Temple and Schur bounds for Cu₂Fe₂ as a butterfly

Sites 1, 2 are Cu²⁺ (s = 1/2); sites 3, 4 are Fe³⁺ (s = 5/2). H = Σ J Sᵢ·Sⱼ over 5 bonds (model values, cm⁻¹):
J = 60 on 2–3
J = 44 on 1–4
J = 40 on 1–3, 2–4
J = −10 on 1–2
Bound E(S), the lowest energy of total spin S, and find the ground state's spin.

Bounds are rounded outwards (lower ones down, upper ones up), and the squared elements w and the terms of Schur's sum are rounded up. Errors and differences come from the printed numbers.

With S(…) summing spins, H is H₀ = −10 S₁·S₂ + 40 S(1,2)·S(3,4) plus V = 4 S₁·S₄ + 20 S₂·S₃. If S(1,2) and S(3,4) have spins a and b, H₀ has Kambe's levels ε = −25 a(a+1) − 20 b(b+1) + 20 S(S+1) + 7.5. Piece by piece,
  4 S₁·S₄ ≥ −4×(1/2)×(5/2 + 1) = −7
  20 S₂·S₃ ≥ −20×(1/2)×(5/2 + 1) = −35
So V ≥ −7 − 35 = −42.

By Weyl, a sector's nth level is at least its nth ε − 42; ρ is this bound for n = 2. Its first Kambe state has ⟨H⟩ = η ≥ E, where each bond of V adds J × projection factors × the dot product of the groups it joins. V's squared elements w to other states follow from 6j symbols, and only nonzero ones are listed. Temple gives E ≥ η − Σw/(ρ − η) if η < ρ. The Schur complement gives E ≥ L if L < ρ and Σ w/(ε − 42 − L) ≤ η − L.

S = 4, 4 multiplets: (a, b) = (1, 5) at ε = −242.5, (1, 4) at −42.5, (0, 4) at 7.5, (1, 3) at 117.5.
  η = −242.5 + 4×(1/2)×(1/2)×(−6) + 20×(1/2)×(1/2)×(−6) = −278.5, and ρ = −84.5.
  To (1, 4) at −42.5: w = (4 − 20)²×11/36 < 78.23
  To (0, 4) at 7.5: w = (4 + 20)²×55/144 = 220
  Temple: E ≥ −278.5 − 298.23/194 ≥ −280.04.
  Schur: L = −279.8 works, as 78.23/195.3 + 220/245.3 ≤ 0.401 + 0.897 = 1.298 ≤ 1.3.

S = 3, 4 multiplets: (a, b) = (1, 4) at ε = −202.5, (1, 3) at −42.5, (0, 3) at 7.5, (1, 2) at 77.5.
  η = −202.5 + 4×(1/2)×(1/2)×(−5) + 20×(1/2)×(1/2)×(−5) = −232.5, and ρ = −84.5.
  To (1, 3) at −42.5: w = (4 − 20)²×15/28 < 137.2
  To (0, 3) at 7.5: w = (4 + 20)²×5/7 < 411.5
  Temple: E ≥ −232.5 − 548.7/148 ≥ −236.21.
  Schur: L = −235.46 works, as 137.2/150.96 + 411.5/200.96 ≤ 0.909 + 2.048 = 2.957 ≤ 2.96.

Diagonalization certifies −279.53970 ≤ E(4) ≤ −279.53969. Errors from that upper end, relative to η − E ≈ −278.5 + 279.53969 = 1.03969, with Schur and Ritz keeping the lowest Kambe states exactly:
  Weyl: ≥ −284.5 (477%)
  Temple: ≥ −280.04 (48%)
  1 state: ≥ −279.8 (25%), ≤ −278.5 (100%)
  2 states: ≥ −279.67 (13%), ≤ −278.83 (68%)
  3 states: ≥ −279.53978 (<0.01%), ≤ −279.53925 (0.042%)
Second-order perturbation theory, −278.5 − 78.23/200 − 220/250 ≈ −279.77, is too low by 22% of η − E.

For other spins Weyl gives E(2) ≥ −204.5 from (1, 3), E(1) ≥ −164.5 from (1, 2), E(0) ≥ −124.5 from (1, 1), and no less for the rest. So S = 4 is lowest, by between −235.46 + 279.53969 = 44.07969 and −232.5 + 279.5397 = 47.0397 cm⁻¹.